A Landau-level droplet of nine spin-polarized fermions at L = 71 with V₁, V₃ and V₅ repulsion: bounds from smaller clusters

Nine spin-polarized fermions in the plane are restricted to one Landau level, with orbitals of angular momentum 0, 1, 2, … and total angular momentum L = 71, which leaves 6,615 states. A pair of relative angular momentum m (odd) has the energy V_m = 1 at m = 1, 0.5 at m = 3, 0.25 at m = 5 and 0 beyond. Bound the least interaction energy E.

Bounds are rounded outwards (lower ones down, upper ones up), the certificate's constant down, and the first term of each S(x) up. Gaps come from the printed numbers.

The energy is Σ V_m n_m, where n_m ≥ 0 is the mean number of pairs with that m, so conditions on the n_m bound it from below. The m of the 36 pairs sum to 9/2 times the part of L that isn't in the centre of mass, so Σ m n_m ≤ 9·71/2 = 319.5, a mean m ≤ 71/8. That allows n₇ = 36, so it gives only E ≥ 0.

The guiding-centre structure factor at wave number √x is a mean square. Averaged over directions, that says S(x) = 4.5 exp(x/2) + Σ n_m L_m(x) ≥ 0, with Laguerre's L_m. With the first term rounded up, that optimum has S(0.5) ≈ 5.78 + 36·(−0.518) ≈ −12.9. Imposing it at 19 points up to x = 5 gives 6.31, at n₁ ≈ 3.76, n₃ ≈ 5.11, n₇ ≈ 18.27, n₁₉ ≈ 6.76 and n₂₁ ≈ 2.10 (rounded afterwards). The rounded certificate is V_m ≥ 0.6351 − 0.0382 m + 0.44 L_m(0.4) + 0.306 L_m(0.5) + 0.00475 L_m(4) for m = 1, 3, …, 71, so E ≥ 36·0.6351 − 0.0382·319.5 − 0.44·5.5 − 0.306·5.78 − 0.00475·33.26 ≥ 6.31.

Clusters give another bound. Let e_k(M) be the least energy of k particles with angular momentum M. Any k of the nine have the same energy per pair as the whole, and a mean internal M ≤ 71(k − 1)/8, so the lower convex hull of e_k over all M ≤ 71 bounds that energy. Only M near the mean are listed, but the hull also takes in the others, bounded by diagonalization or by the hull for k − 1.
k = 3, mean M ≤ 71/4: for M = 13 to 22, e₃ ≥ 0.4657, 0.4657, 0.1751, 0.1751, 0.1751, 0.0368, 0.0368, 0.0368, 0, 0. The hull rests on M = 15 and 18, so E ≥ (36/3)·[(1/12)·0.1751 + (11/12)·0.0368] ≥ 0.57.
k = 4, mean M ≤ 213/8: for M = 22 to 31, e₄ ≥ 0.8864, 0.8864, 0.8183, 0.8183, 0.5164, 0.5164, 0.5011, 0.5011, 0.258, 0.258. The hull rests on M = 26 and 30, so E ≥ (36/6)·[(27/32)·0.5164 + (5/32)·0.258] ≥ 2.85.

From above, the best single configuration, in the orbitals 0, 1, 7, 8, 9, 10, 11, 12, 13, has n₁, n₃, …, n₁₅ ≈ 4.31, 6.02, 5.53, 4.55, 3.18, 1.96, 1.69, 2.00 and, from all its unrounded n_m, E ≤ 8.71. Diagonalization gives 3.45, 6.61, 5.30, 4.79, 3.39, 2.37, 1.91, 1.88 and E ≤ 8.08.
bound | largest matrix | E ≥ | gap/8.08 | time
pairs | 1 | 0.00 | 100% | –
pairs and S(x) | 1 | 6.31 | 22% | 0.2 s
k = 3 | 40 | 0.57 | 93% | 10 ms
k = 4 | 270 | 2.85 | 65% | 70 ms

For L = 68 to 73, the best of these methods, rerun at each L, put E in [6.87, 8.62], [6.67, 8.46], [6.48, 8.28], [6.31, 8.08], [6.15, 8.00], [5.98, 7.80].